A Delsarte–Yudin test of a cyclic code of length 9 and dimension 7 over GF(2) as a ground state of 1/r² on S⁸

N = 128 classical particles lie on the unit sphere in ℝ⁹, and r is the chord between two. The energy E sums 1/r² over all 8128 pairs, and E₀ is its minimum. The candidate is the sequences of length 9 over GF(2) that obey the linear recurrence with characteristic polynomial z⁷ + z⁶ + z⁴ + z³ + z + 1, with each symbol replaced by ±1 and the whole vector normalized.

Bounds are rounded outwards (lower ones down, upper ones up). Unlike other decimals, differences from a bound (also as percentages) use its printed value, and shares of the slack are rounded so that they add up.

Words that differ in w places have the inner product 1 − (2/9)w. The code is linear, and listing it gives each word's partners as 9 at w = 2, 27 at w = 3, 27 at w = 4, 27 at w = 5, 27 at w = 6, 9 at w = 7, 1 at w = 9.

With t = x·y = 1 − r²/2, a pair has f(t) = 1/(2 − 2t). The zonal polynomials of S⁸ are P₁ = t, P₂ = (9t² − 1)/8, P₃ = (11t³ − 3t)/8, P₄ = (143t⁴ − 66t² + 3)/80, P₅ = (39t⁵ − 26t³ + 3t)/16, P₆ = (221t⁶ − 195t⁴ + 39t² − 1)/64, … Decimals are calculated from unrounded values, and then rounded.
t | partners n | f | P₂ | P₃ | P₄ | P₅
−1 | 1 | 1/4 | 1 | −1 | 1 | −1
−5/9 | 9 | 9/28 | 2/9 | −20/729 | −1537/32805 | 895/19683
−1/3 | 27 | 3/8 | 0 | 2/27 | −13/405 | −1/81
−1/9 | 27 | 9/20 | −1/9 | 29/729 | 181/6561 | −367/19683
1/9 | 27 | 9/16 | −1/9 | −29/729 | 181/6561 | 367/19683
1/3 | 27 | 3/4 | 0 | −2/27 | −13/405 | 1/81
5/9 | 9 | 9/8 | 2/9 | 20/729 | −1537/32805 | −895/19683
So E/N = ½ Σ n f = 39749/1120. The candidate's structure factors S_k = 1 + Σ n P_k are S₁ = 0, S₂ = 0, S₃ = 0, S₄ = 3328/3645, S₅ = 0, S₆ = 134752/59049, so it's a 3-design. Any configuration's S_k are sums of squares, and for h = Σ c_k P_k,
2E/N = 128c₀ − h(1) + Σ n (f − h) + Σ_(k≥1) c_k S_k.
A bound needs h ≤ f and c₁, c₂, … ≥ 0.

In an ideal 5-design, the 127 partners would have Σt = −1, Σt² = 119/9, Σt³ = −1, Σt⁴ = 95/33, Σt⁵ = −1. Gauss quadrature puts them at the roots of 407t³ + 198t² − 75t − 18, that is at −0.6637, −0.1843, 0.3615, with weights 10.04, 67.09, 49.87. Let h touch f nearby. The divided differences of f at −2/3, −2/3, −1/3, −1/3, 1/3, 1/3 are
order 0: 3/10, 3/10, 3/8, 3/8, 3/4, 3/4
order 1: 9/50, 9/40, 9/32, 9/16, 9/8
order 2: 27/200, 27/160, 27/64, 27/32
order 3: 81/800, 81/320, 81/128
order 4: 243/1600, 243/640
order 5: 729/3200
Newton's products expand as
t + 2/3 = 2/3 + P₁
(t + 2/3)² = 5/9 + (4/3) P₁ + (8/9) P₂
(t + 2/3)²(t + 1/3) = 1/3 + (115/99) P₁ + (40/27) P₂ + (8/11) P₃
(t + 2/3)²(t + 1/3)² = 214/891 + (98/99) P₁ + (1784/1053) P₂ + (16/11) P₃ + (80/143) P₄
(t + 2/3)²(t + 1/3)²(t − 1/3) = 80/2673 + (2528/11583) P₁ + (2056/3159) P₂ + (104/99) P₃ + (400/429) P₄ + (16/39) P₅
So h = 2517/4400 + (38763/57200) P₁ + (3513/5200) P₂ + (2349/4400) P₃ + (1701/5720) P₄ + (243/2600) P₅. The slack f − h = (729/3200)(t + 2/3)²(t + 1/3)²(t − 1/3)²/(1 − t) is nonnegative on [−1, 1). Hence E₀/N ≥ (128c₀ − h(1))/2 = (128 × 2517/4400 − 57/20)/2, and
35.185 ≤ E₀/N ≤ 35.491.

These bounds differ by 0.306, which is 20% of the 1.55 saved over random positions. Of the slack, 1.7% comes from t = −1, 0.1% from t = −5/9, 2.7% from t = −1/9, 6.7% from t = 1/9, 44.2% from t = 5/9 and 44.6% from S₄. The candidate is not a ground state: numerical descent reaches a verified E/N ≤ 35.251, which is below the candidate's E/N by 0.239, or 78% of the gap. So 35.185 ≤ E₀/N ≤ 35.251.

Lower degrees give 31.5 (degree 1, contacts at −0.008), 33.3 (degree 2, contacts at −1, 0.097), 34.90 (degree 3, contacts at −0.358, 0.29) and 35.12 (degree 4, contacts at −1, −0.272, 0.335).